One electron on the bare nuclei of C₄H₄N₂O (SMILES O=Cc1ncc[nH]1)

The 11 nuclei of C₄H₄N₂O are fixed by this idealized Z-matrix, in bohr and degrees:
O1
C2 O1 2.3
C3 C2 2.7 O1 124
N4 C3 2.5 C2 124 O1 180
C5 N4 2.6 C3 105 C2 180
C6 C5 2.6 N4 111 C3 0
N7 C6 2.6 C5 105 N4 0
H8 C2 2.1 O1 121 C3 180
H9 C5 2.05 N4 121 C3 180
H10 C6 2.05 C5 133 N4 180
H11 N7 1.9 C3 125 C2 0
One nonrelativistic electron in ℝ³ has H = −½Δ − Σ Zᵢ/rᵢ in atomic units. We enclose the deepest levels of this ion, C₄H₄N₂O⁴⁹⁺.

Bounds are rounded outwards (lower ones down, upper ones up). Percentages come from the printed numbers.

Near a nucleus Z, the other 10 attract by Φ + U₁ + U₂ + …, where the multipole Uₗ has the angular mean square (Mₗrˡ)²/(2l+1), so M₁ is the field. Its 1s level should be near e = −Z²/2 − Φ. Distances are shown rounded, but all sums use them unrounded.
O1: Φ = 6/2.3 + 6/4.42 + 7/6.70 + 6/8.45 + 6/7.95 + 7/5.45 + 1/3.83 + 1/10.4 + 1/9.51 + 1/5.18 ≈ 8.416, so e ≈ −40.416. The fields, 1.1 from C2, 0.31 from C3, 0.24 from N7, 0.16 from N4 and 6 more, combine to M₁ = 1.96; M₂ = 0.580 and M₃ = 0.221.
C2: Φ = 8/2.3 + 6/2.7 + 7/4.59 + 6/6.67 + 6/6.79 + 7/4.68 + 1/2.1 + 1/8.52 + 1/8.63 + 1/5.24 ≈ 11.406, so e ≈ −29.406. The fields, 1.5 from O1, 0.82 from C3, 0.33 from N4, 0.32 from N7 and 6 more, combine to M₁ = 1.32; M₂ = 0.782 and M₃ = 0.380.
C3: Φ = 8/4.42 + 6/2.7 + 7/2.5 + 6/4.05 + 6/4.18 + 7/2.58 + 1/4.06 + 1/5.99 + 1/6.13 + 1/3.99 ≈ 13.286, so e ≈ −31.286. The fields, 1.1 from N4, 1.0 from N7, 0.82 from C2, 0.41 from O1 and 6 more, combine to M₁ = 0.723; M₂ = 0.754 and M₃ = 0.340.
N4: Φ = 8/6.70 + 6/4.59 + 6/2.5 + 6/2.6 + 6/4.29 + 7/4.21 + 1/4.99 + 1/4.06 + 1/6.30 + 1/6.01 ≈ 11.046, so e ≈ −35.546. The fields, 0.96 from C3, 0.89 from C5, 0.40 from N7, 0.33 from C6 and 6 more, combine to M₁ = 2.02; M₂ = 0.527 and M₃ = 0.238.
C5: Φ = 8/8.45 + 6/6.67 + 6/4.05 + 7/2.6 + 6/2.6 + 7/4.13 + 1/7.47 + 1/2.05 + 1/4.27 + 1/5.98 ≈ 11.049, so e ≈ −29.049. The fields, 1.0 from N4, 0.89 from C6, 0.41 from N7, 0.37 from C3 and 6 more, combine to M₁ = 1.88; M₂ = 0.552 and M₃ = 0.261.
C6: Φ = 8/7.95 + 6/6.79 + 6/4.18 + 7/4.29 + 6/2.6 + 7/2.6 + 1/8.22 + 1/4.19 + 1/2.05 + 1/4.05 ≈ 11.055, so e ≈ −29.055. The fields, 1.0 from N7, 0.89 from C5, 0.38 from N4, 0.34 from C3 and 6 more, combine to M₁ = 1.91; M₂ = 0.551 and M₃ = 0.256.
N7: Φ = 8/5.45 + 6/4.68 + 6/2.58 + 7/4.21 + 6/4.13 + 6/2.6 + 1/6.46 + 1/6.13 + 1/4.08 + 1/1.9 ≈ 11.588, so e ≈ −36.088. The fields, 0.90 from C3, 0.89 from C6, 0.40 from N4, 0.35 from C5 and 6 more, combine to M₁ = 1.59; M₂ = 0.573 and M₃ = 0.252.

Cutting space into disjoint balls and their exterior, with Neumann conditions, lowers every level. For a nucleus alone in a ball of radius d, the slopes of hydrogen's regular s and p solutions at Zd give floors, in units of Z²: O (d = 1) has its first two levels above −0.501×64 and −0.159×64; N (d = 0.8) has its first two levels above −0.503×49 and −0.181×49; C (d = 0.8) has its first two levels above −0.509×36 and −0.193×36; H (d = 0.6) has no level under −2.557. In C3's ball the others attract by at most Σ Z/(distance − 0.8) ≈ 8/3.62 + 6/1.9 + 7/1.7 + 6/3.25 + 6/3.38 + 7/1.78 + 1/3.26 + 1/5.19 + 1/5.33 + 1/3.19, which rounds up to 18.1. The exterior's potential is harmonic, so it is lowest on some ball's surface. For each ball, here are that attraction, the floors under its first two levels, and the floor under the potential on its surface.
ball | others | first | second | surface
O1 | 11.7 | −43.8 | −21.9 | −19.7
C2 | 15.5 | −33.9 | −22.5 | −23.0
C3 | 18.1 | −36.5 | −25.1 | −25.6
N4 | 14.5 | −39.2 | −23.4 | −23.3
C5, C6 | 14.7 | −33.1 | −21.7 | −22.2
N7 | 15.5 | −40.2 | −24.4 | −24.3
H11 (the worst H) | 14.9 | −17.5 | – | −16.6
So at most 7 levels lie under ρ = −25.6, set by C3's surface, and the ground energy is at least −43.8, against −1250 for the united atom.

With that count, Temple's lower bound lies about σ²/(−25.6 − e) under the energy of a trial function with variance σ². A plain 1s has σ² ≈ M₁²/Z² + 9M₂²/2Z⁴ + 45M₃²/Z⁶. The factor 1 + Σ Uₗ(1/(lZ²) + r/((l+1)Z)), over l ≤ L, cancels those multipoles and gains about 9M₁²/4Z⁴ + 15M₂²/2Z⁶ + 525M₃²/8Z⁸.
O1: σ² ≈ 1.96²/64 + 0.580²/910 + 0.221²/5825 ≈ 0.060, and with every remainder bounded it is at most 0.061, costing 0.061/14.8 = 0.0041. Polarizing gains 0.0021 + 9.6×10⁻⁶ + 1.9×10⁻⁷, and leaves σ² ≤ 0.00056, 4.9×10⁻⁵, 3.6×10⁻⁵ for L = 1, 2, 3.
C2: σ² ≈ 1.32²/36 + 0.782²/288 + 0.380²/1037 ≈ 0.051, and with every remainder bounded it is at most 0.052, costing 0.052/3.81 = 0.014. Polarizing gains 0.0030 + 9.8×10⁻⁵ + 5.6×10⁻⁶, and leaves σ² ≤ 0.0025, 0.00033, 0.00013 for L = 1, 2, 3.
C3: σ² ≈ 0.723²/36 + 0.754²/288 + 0.340²/1037 ≈ 0.017, and with every remainder bounded it is at most 0.017, costing 0.017/5.69 = 0.0030. Polarizing gains 0.00091 + 9.1×10⁻⁵ + 4.5×10⁻⁶, and leaves σ² ≤ 0.0023, 0.00016, 2.8×10⁻⁵ for L = 1, 2, 3.
N4: σ² ≈ 2.02²/49 + 0.527²/534 + 0.238²/2614 ≈ 0.084, and with every remainder bounded it is at most 0.085, costing 0.085/9.95 = 0.0085. Polarizing gains 0.0038 + 1.8×10⁻⁵ + 6.4×10⁻⁷, and leaves σ² ≤ 0.00078, 0.00015, 0.00012 for L = 1, 2, 3.
C5: σ² ≈ 1.88²/36 + 0.552²/288 + 0.261²/1037 ≈ 0.099, and with every remainder bounded it is at most 0.100, costing 0.100/3.45 = 0.029. Polarizing gains 0.0061 + 4.9×10⁻⁵ + 2.7×10⁻⁶, and leaves σ² ≤ 0.0019, 0.00041, 0.00033 for L = 1, 2, 3.
C6: σ² ≈ 1.91²/36 + 0.551²/288 + 0.256²/1037 ≈ 0.10, and with every remainder bounded it is at most 0.11, costing 0.11/3.46 = 0.032. Polarizing gains 0.0063 + 4.9×10⁻⁵ + 2.6×10⁻⁶, and leaves σ² ≤ 0.0020, 0.00043, 0.00035 for L = 1, 2, 3.
N7: σ² ≈ 1.59²/49 + 0.573²/534 + 0.252²/2614 ≈ 0.052, and with every remainder bounded it is at most 0.053, costing 0.053/10.5 = 0.0050. Polarizing gains 0.0024 + 2.1×10⁻⁵ + 7.2×10⁻⁷, and leaves σ² ≤ 0.00081, 7.7×10⁻⁵, 4.9×10⁻⁵ for L = 1, 2, 3.

Lehmann's method treats the 7 functions together: if (H−λ)(H−ρ) is negative on the span of m of them, m levels lie between λ and ρ. Terms between sites are bounded by Cauchy–Schwarz. This and Ritz's upper bounds take 1.0 s of interval arithmetic. The table has each level's enclosure without polarization, its widths before rounding as L grows, and the best enclosure.
level | near | L=0 | widths at L=1, 2, 3 | best | width/Φ
1 | O1 | [−40.4205, −40.4163] | 4×10⁻⁵, 3×10⁻⁶, 2×10⁻⁶ | [−40.418502, −40.418499] | 4×10⁻⁵%
2 | N7 | [−36.0932, −36.0881] | 8×10⁻⁵, 7×10⁻⁶, 4×10⁻⁶ | [−36.090557, −36.090552] | 4×10⁻⁵%
3 | N4 | [−35.5542, −35.5456] | 8×10⁻⁵, 1×10⁻⁵, 1×10⁻⁵ | [−35.549510, −35.549499] | 0.0001%
4 | C3 | [−31.2893, −31.2862] | 0.0004, 3×10⁻⁵, 5×10⁻⁶ | [−31.287274, −31.287267] | 5×10⁻⁵%
5 | C2 | [−29.420, −29.405] | 0.0007, 8×10⁻⁵, 3×10⁻⁵ | [−29.40891, −29.40886] | 0.0004%
6 | C6 | [−29.086, −29.054] | 0.0009, 0.0004, 0.0004 | [−29.0616, −29.0611] | 0.005%
7 | C5 | [−29.079, −29.049] | 0.0008, 0.0004, 0.0004 | [−29.0557, −29.0552] | 0.005%

The N levels spread over at least 0.541, from N7 up to N4. The C levels spread over at least 2.23, from C3 up to C5. To more digits C6's e is in [−29.0547413, −29.0547412], so level 6 lies between 0.00635 and 0.00686 below it. The balls' −43.8 was 8.4% too low.